Seven quantum particles joined as a network of 16 bonds: bounds from springs

Seven distinguishable particles of mass 1 move in the three-dimensional continuum at zero total momentum. They are bonded along 12, 14, 15, 17, 24, 25, 26, 34, 35, 36, 37, 46, 47, 56, 57, 67, and H = Σpᵢ²/2mᵢ + Σ_bonds v(r), with ħ = 1. Bound the ground-state energy E for v = −1/r and v = r.

Bounds are rounded outwards (lower ones down, upper ones up), and the constants in their formulas in the safe direction. Percentages come from the printed numbers.

If the kinetic energy is at least Σap², with each p conjugate to its bond, then E is at least the sum of the lowest levels e(a) of ap² + v. The naive split divides each particle's 1/2m equally among its bonds. Any springs kr²/2 on the bonds give a split that wastes nothing: if their ground state has ⟨r²⟩ = (3/2)D on a bond, then a = kD²/2 and p = Σₗ⟨rₗ·r⟩pₗ/⟨r²⟩ (optimized Hall–Post). In the tables D, a and e are rounded down in turn, and sums count each bond of a row. For k = 1 the normal modes' z = ω² solve (z − 5)(z − 7)(z² − 9z + 19)(z² − 11z + 29) = 0, and are 3.38, 4.38, 5, 5.62, 6.62, 7, so Σω = ΣD ≈ 13.76.
bonds | naive a | D | a
12 | 1/8 + 1/8 = 1/4 | 0.906228 | 0.410624
14, 15, 24, 25 | 1/8 + 1/10 = 9/40 | 0.873215 | 0.381252
17, 26 | 1/8 + 1/10 = 9/40 | 0.876250 | 0.383907
34, 35 | 1/8 + 1/10 = 9/40 | 0.874449 | 0.382330
36, 37 | 1/8 + 1/10 = 9/40 | 0.862780 | 0.372194
46, 47, 56, 57 | 1/10 + 1/10 = 1/5 | 0.826064 | 0.341190
67 | 1/10 + 1/10 = 1/5 | 0.826631 | 0.341659

For v = −1/r, scaling gives e(a) = −0.25/a. The best springs obey k ∝ 1/D^(3/2), solved by iteration (0.06 s) and rounded.
bond | naive e | e at k = 1 | tuned k | D | a | e
12 | −1.0000 | −0.6089 | 0.78 | 0.99776 | 0.38825 | −0.6440
14 (×4) | −1.1112 | −0.6558 | 0.85 | 0.93867 | 0.37446 | −0.6677
17 (×2) | −1.1112 | −0.6512 | 0.86 | 0.93328 | 0.37453 | −0.6676
34 (×2) | −1.1112 | −0.6539 | 0.88 | 0.92109 | 0.37329 | −0.6698
36 (×2) | −1.1112 | −0.6717 | 0.91 | 0.89987 | 0.36844 | −0.6786
46 (×4) | −1.2500 | −0.7328 | 0.99 | 0.85188 | 0.35922 | −0.6960
67 | −1.2500 | −0.7318 | 1 | 0.84347 | 0.35572 | −0.7028
Summing over bonds gives E ≥ −18.3620 (naive), −10.8487 (k = 1) and −10.8336 (tuned k). Parabolas α + 0.242 kr²/2 that touch v lie above it, so envelope theory gives Σα + (3/2)Σω ≤ −14.4445 + 19.5763 × √0.242, and E ≤ −4.8142. A Gaussian with variances sD has ⟨H⟩ ≤ 4.8941/s − 13.416/√s, so E ≤ −9.1941 at s = 0.532. Write it as exp(−ρ²/4s). Any function of this hyperradius ρ sees at most −1.0876∇² − 54.508/ρ in 18 dimensions, the operator that reproduces those terms, so E ≤ −9.4526.
Thus −10.8336 ≤ E ≤ −9.4526. Relative to the best upper bound, the three splits fall short by 94%, 15% and 15%, and the envelope misses by 49%. Tuning the springs closes 1% of the gap left at k = 1.

For v = r, scaling gives e(a) ≥ 2.3381 a^(1/3). The best springs obey k ∝ 1/√D, solved by iteration (0.06 s) and rounded.
bond | naive e | e at k = 1 | tuned k | D | a | e
12 | 1.472 | 1.73784 | 0.95 | 0.923840 | 0.405403 | 1.73044
14 (×4) | 1.422 | 1.69538 | 0.97 | 0.885567 | 0.380351 | 1.69404
17 (×2) | 1.422 | 1.69930 | 0.97 | 0.887138 | 0.381701 | 1.69604
34 (×2) | 1.422 | 1.69697 | 0.97 | 0.884543 | 0.379471 | 1.69273
36 (×2) | 1.422 | 1.68184 | 0.98 | 0.870714 | 0.371490 | 1.68078
46 (×4) | 1.367 | 1.63378 | 1 | 0.830981 | 0.345264 | 1.64026
67 | 1.367 | 1.63453 | 1 | 0.829899 | 0.344366 | 1.63883
Summing over bonds gives E ≥ 22.527 (naive), 26.84523 (k = 1) and 26.84557 (tuned k). Parabolas α + 0.862 kr²/2 that touch v lie above it, so envelope theory gives Σα + (3/2)Σω ≤ 9.479 + 20.417 × √0.862, and E ≤ 28.435. A Gaussian with variances sD has ⟨H⟩ ≤ 5.1042/s + 23.799 √s, so E ≤ 26.923 at s = 0.569. Functions of its hyperradius see at most −1.1343∇² + 5.6879 ρ in 18 dimensions, so E ≤ 26.907.
Thus 26.84557 ≤ E ≤ 26.907. Relative to the best upper bound, the three splits fall short by 16%, 0.23% and 0.23%, and the envelope misses by 5.7%. Tuning the springs closes under 1% of the gap left at k = 1.